Stability against breakup of charges (−1, +2, −1, −1) of masses (5, 2, 1, 1)

Four point charges move in continuous three-dimensional space, with H = Σ pᵢ²/2mᵢ + Σᵢ<ⱼ qᵢqⱼ/rᵢⱼ and ħ = 1. Particles 1 to 4 have charges −1, +2, −1, −1 and masses 5, 2, 1, 1. E is the bottom of the spectrum, at zero total momentum, with identical particles symmetric in space. Labels such as 12 name groups of particles. Is there a bound state, and by how much?

All bounds are rounded outwards (lower ones down, upper ones up), with T and the required −V rounded up. Percentages come from the printed numbers and, except the first trial function's, are rounded down.

By the HVZ theorem the continuum starts at the lowest breakup into two fragments. A trial energy proves binding only against lower bounds on those. A fragment with no attraction counts as 0, and a pair with attraction −g/r and ν = 1/mᵢ + 1/mⱼ has −g²/(2ν). Triples are bounded below by a verified local energy (Barta) or by their pairs. Upper bounds come from Gaussians or from their own breakups. Rounded outwards:
12: g = 2, ν = 0.7, energy [−2.8572, −2.8571]
23, 24: g = 2, ν = 1.5, energy [−1.3334, −1.3333]
123, 124: [−3.3210, −3.3124], at least 15% below its pair 12
234: [−1.9376, −1.9343], at least 45% below its pair 23

The breakups, up to symmetry, are:
fragments | their charges | energy
123 + 4 | 0, −1 | [−3.3210, −3.3124]
12 + 34 | +1, −2 | [−2.8572, −2.8571]
234 + 1 | 0, −1 | [−1.9376, −1.9343]
13 + 24 | −2, +1 | [−1.3334, −1.3333]
134 + 2 | −3, +2 | 0
The lowest is 123 + 4.

A first trial function is exp(−Σ aᵢⱼrᵢⱼ²), with a₁₂ = 2.3, a₂₃ = a₂₄ = 0.059 and the rest zero. Its kinetic energy is (3/2)Σaν ≈ (3/2)(2.3 × 0.7 + 2 × 0.059 × 1.5) ≈ 2.68. Each ⟨1/r⟩ is √(8/(πΩ)), where Ω is the pair's resistance in a network of conductances aᵢⱼ: Ω₁₂ = 0.4348, Ω₁₃ = Ω₁₄ = 17.38, Ω₂₃ = Ω₂₄ = 16.95, Ω₃₄ = 33.90. The potential energy is −2 × 2.420 + 2 × 0.3828 − 4 × 0.3876 + 0.2741 ≈ −5.35. The total, about −2.67, is 20% short of −3.3210.

Sums of such Gaussians, symmetrized and with every aᵢⱼ locally optimized as a random search adds terms, under a growing cap on their widths, give in ball arithmetic the upper bounds U. Margins are relative, and rounded down.
Gaussians | U | margin below −3.3210 | below −3.3124 (no proof) | seconds
1 | −2.79 | −16.0% | −15.8% | 0.04
3 | −3.20 | −3.65% | −3.40% | 0.1
8 | −3.30 | −0.633% | −0.375% | 0.3
20 | −3.3306 | 0.289% | 0.549% | 1.2
60 | −3.3361 | 0.454% | 0.715% | 3.0
200 | −3.3366 | 0.469% | 0.730% | 15

U first passes −3.3210 with 20 Gaussians. The system is bound, by at least 0.0156. A separate splitting of H into triples gives E ≥ −3.419, so the binding energy is at most 0.107.

In the last trial state (⟨1/r⟩ is rounded so as to raise the energy, and ⟨r⟩ is uncertified):
pairs | qᵢqⱼ | ⟨1/r⟩ | ⟨r⟩ | ⟨r⟩ of the pair alone
12 | −2 | 2.8103 | 0.538 | 0.525
13, 14 | +1 | 0.56831 | 3.09 | –
23, 24 | −2 | 0.61740 | 3.07 | 1.13
34 | +1 | 0.28042 | 4.92 | –
Its potential energy is thus V ≤ −6.6731, and its kinetic energy is found to be T ≤ 4.0397/m₁ + 4.1638/m₂ + 0.22343/m₃ + 0.22343/m₄. For other masses the same state, best dilated, gives E ≤ −V²/(4T). That proves binding if it's below each breakup whose fragments don't have opposite charges, since a 1/r tail binds any that do. For a fragment of three or more, lighter particles keep the lower bound, and ones f times as heavy at worst multiply it by f. For example:
change | T | E ≤ | those breakups ≥ | verdict
m₁ × 0.97 | 3.3617 | −3.311 | −3.321 (123 + 4) | undecided
m₁ × 1.03 | 3.3132 | −3.360 | −3.421 (123 + 4) | undecided
m₂ × 0.97 | 3.4011 | −3.273 | −3.321 (123 + 4) | undecided
m₂ × 1.03 | 3.2761 | −3.398 | −3.421 (123 + 4) | undecided
m₃ × 0.97 | 3.3437 | −3.329 | −3.321 (123 + 4) | bound
m₃ × 1.03 | 3.3302 | −3.342 | −3.421 (123 + 4) | undecided
m₃ and m₄ × 0.97 | 3.3506 | −3.322 | −3.321 (123 + 4) | bound
m₃ and m₄ × 1.03 | 3.3237 | −3.349 | −3.421 (123 + 4) | undecided
At the original masses it's enough that −V ≥ 6.6577 > √(4 × 3.3367 × 3.3210). The repulsions add up to at most 1.418 and can only raise thresholds, so they could all be 1.0% stronger.

Suppose that only one level of the trial state's symmetry lay below ρ = −3.3210, which isn't proved. With the state's variance of 0.233 and ρ − U ≥ 0.0156, Temple's inequality would give E ≥ −3.336636 − 0.233/0.0156 ≥ −18.3, no better than −3.419. A further calculation, which weights the residual by the inverse kinetic energy (Lehmann and Goerisch), would give −3.34022. Without the hypothesis, this shows only that some level lies between that value and ρ.